Is there a gap in a qubit chain with the move 0111 ↔ 1101?

Each site of an infinite chain has the states |0⟩, |1⟩, and H = Σhᵢ, where hᵢ acts on 4 consecutive sites as P₁ + (1/2)P₂, with orthogonal projectors on
P₁: 3|0111⟩ − |1101⟩
P₂: |0101⟩
Bound Δ, the infimum of the positive spectrum over all finite defects and domain walls between zero-energy states.

All bounds are rounded outwards (lower ones down, upper ones up). The percentage width comes from the printed bounds, as does the percentage after “at least”, which is rounded down.

The moves conserve the count N(1). Up to period 3, the repeating patterns on which no term acts are 0, 1 and 001.

Upper bounds. H maps a finite defect in such patterns only to other shapes and positions of it, and any positive level among these is at least Δ (z is the Bloch phase per step, tried at ±1). A search of hundreds of defects for low levels gave these examples:
- …111 0 111… only hops, in steps of 2. On it 10H = 10 − 3z − 3z⁻¹. At z = 1 this is 2/5.
- …000 100011111 000…, …000 100110111 000…, …000 100111101 000…, …000 101101101 000… and …000 101100111 000… form a closed class, which stays in place. On it 10H = [[9,−3,0,0,0], [−3,10,−3,0,0], [0,−3,10,−3,0], [0,0,−3,7,−3], [0,0,0,−3,14]]. Here the lowest level is at most 0.3887.
- …000 1001111111 000… belongs to a closed class of 23 shapes, which stays in place. Here the lowest level is at most 0.3555.
- …111 0100011111 000… reaches more than 1000 shapes. Keeping 3, 10, 40, 200, 1000 of them, always adding the narrowest neighbour (widths up to 10, 12, 14, 20, 28), and minimizing ⟨H²⟩/⟨H⟩, which ignores zero modes, gives Δ ≤ 0.811, 0.421, 0.346, 0.326, 0.325.

On 5 sites, h₁+h₂ splits the strings on which it acts into connected classes:
00101 (and 3 more with this spectrum): 1/2
00111 01101 (and 3 more with this spectrum): [[9,−3], [−3,1]]/10, eigenvalues 0, 1

On 7 sites, h₁+h₂+h₃+h₄ has these classes:
0000101 (and 14 more with this spectrum): 1/2
0000111 0001101 (and 12 more with this spectrum): [[9,−3], [−3,1]]/10, eigenvalues 0, 1
0010101 (and 3 more with this spectrum): 1
0010111 0011101 0110101 (and 3 more with this spectrum): [[14,−3,0], [−3,10,−3], [0,−3,6]]/10, characteristic polynomial (x − 1)(50x² − 100x + 33), eigenvalues (10 − √34)/10, 1, (10 + √34)/10
0011111 0110111 0111101 1100111 1101101: [[9,−3,0,0,0], [−3,10,−3,0,0], [0,−3,10,0,−3], [0,0,0,9,−3], [0,0,−3,−3,2]]/10, characteristic polynomial x(100x² − 150x + 53)(100x² − 250x + 153), eigenvalues 0, (15 − √13)/20, (15 + √13)/20, (25 − √13)/20, (25 + √13)/20
0100111 0101101: [[9,−3], [−3,6]]/10, characteristic polynomial 20x² − 30x + 9, eigenvalues (15 − 3√5)/20, (15 + 3√5)/20
0111110 1101110 1111010 (and 2 more with this spectrum): [[9,−3,0], [−3,10,−3], [0,−3,1]]/10, eigenvalues 0, 7/10, 13/10

A short certificate, checked exactly, is M = 0.4{h₁,h₂} + 0.4{h₂,h₃} + 0.2{h₃,h₄} + {h₁,h₃} + {h₁,h₄} + ΣᵢΣ_P aᵢ(P) g(P) Pᵢ ≥ 0, where h = Σg(P) P:
projector | g | a₁, a₂, a₃, a₄ | g − Σa
P₁ | 1 | 0.45, 0.01, 0.21, 0.23 | 0.1
P₂ | 1/2 | 0.23, 0.03, 0.12, 0.02 | 0.1
The anticommutators have total weight 1 at each distance up to 3, as in H², and farther terms commute and have products ≥ 0. So the translates of M add up to at most H² − 0.1H, and Δ ≥ 0.1.

Lower bounds. Let εₘ be the least nonzero level of m consecutive terms with open ends. Terms more than 3 apart commute, so their products are ≥ 0, and ‖h‖ ≤ 1. Squaring the block and adding its translates, as Knabe did, then gives Δ ≥ (mεₘ − 3²)/(m − 3), which no length below makes positive. More flexibly, a semidefinite program makes Σᵢⱼhᵢhⱼ/(m − |i − j|) − γΣhᵢ/m + Y⊗1 − 1⊗Y ≥ 0 on the block, where Y acts on the excited states of m − 1 terms, within each class of strings that they connect. Over all translates Y cancels and only distant products are missing, so H² ≥ γH and Δ ≥ γ.
m | largest matrix | εₘ ≥ | in the class of | unknowns in Y | γ | seconds
4 | 5 | 0.4145 | 0100111 | 26 | 0.192 | 0.2
5 | 6 | 0.3925 | 01011111 | 78 | 0.193 | 0.5
6 | 9 | 0.3572 | 010011111 | 214 | 0.269 | 1
7 | 14 | 0.3572 | 0010011111 | 572 | 0.294 | 3
8 | 19 | 0.3420 | 01001111111 | 1496 | 0.300 | 8
9 | 28 | 0.3420 | 010011111110 | 3853 | 0.308 | 30

What mattered at m = 8. Each version of that inequality is limited by a worst block state (uncertified), whose products at distance 0, 1, … add up to about the best γ, in units of its energy. With Y = 0 it has 8, 12, 5, 22, 25, 4, 12, 12% of its energy on successive terms (averaged over degenerate states), whereas Y forces equal shares.
version | % of its energy in the leading parts of h | products by distance | γ
Y = 0 | P₁: 100 | 1.000, ≈0, −0.265, −0.556, ≈0, 0.001, 0.004, ≈0 | 0.184
no products beyond distance 3 | P₁: 100 | 1.000, ≈0, −0.211, −0.543 | 0.246
full | P₁: 99, P₂: 1 | 0.997, ≈0, −0.223, −0.479, ≈0, 0.001, 0.003, ≈0 | 0.300

So 0.308 ≤ Δ ≤ 0.325, a width of 5.2% of the upper bound. The level ε₉ exceeds Δ by at least 5.2%.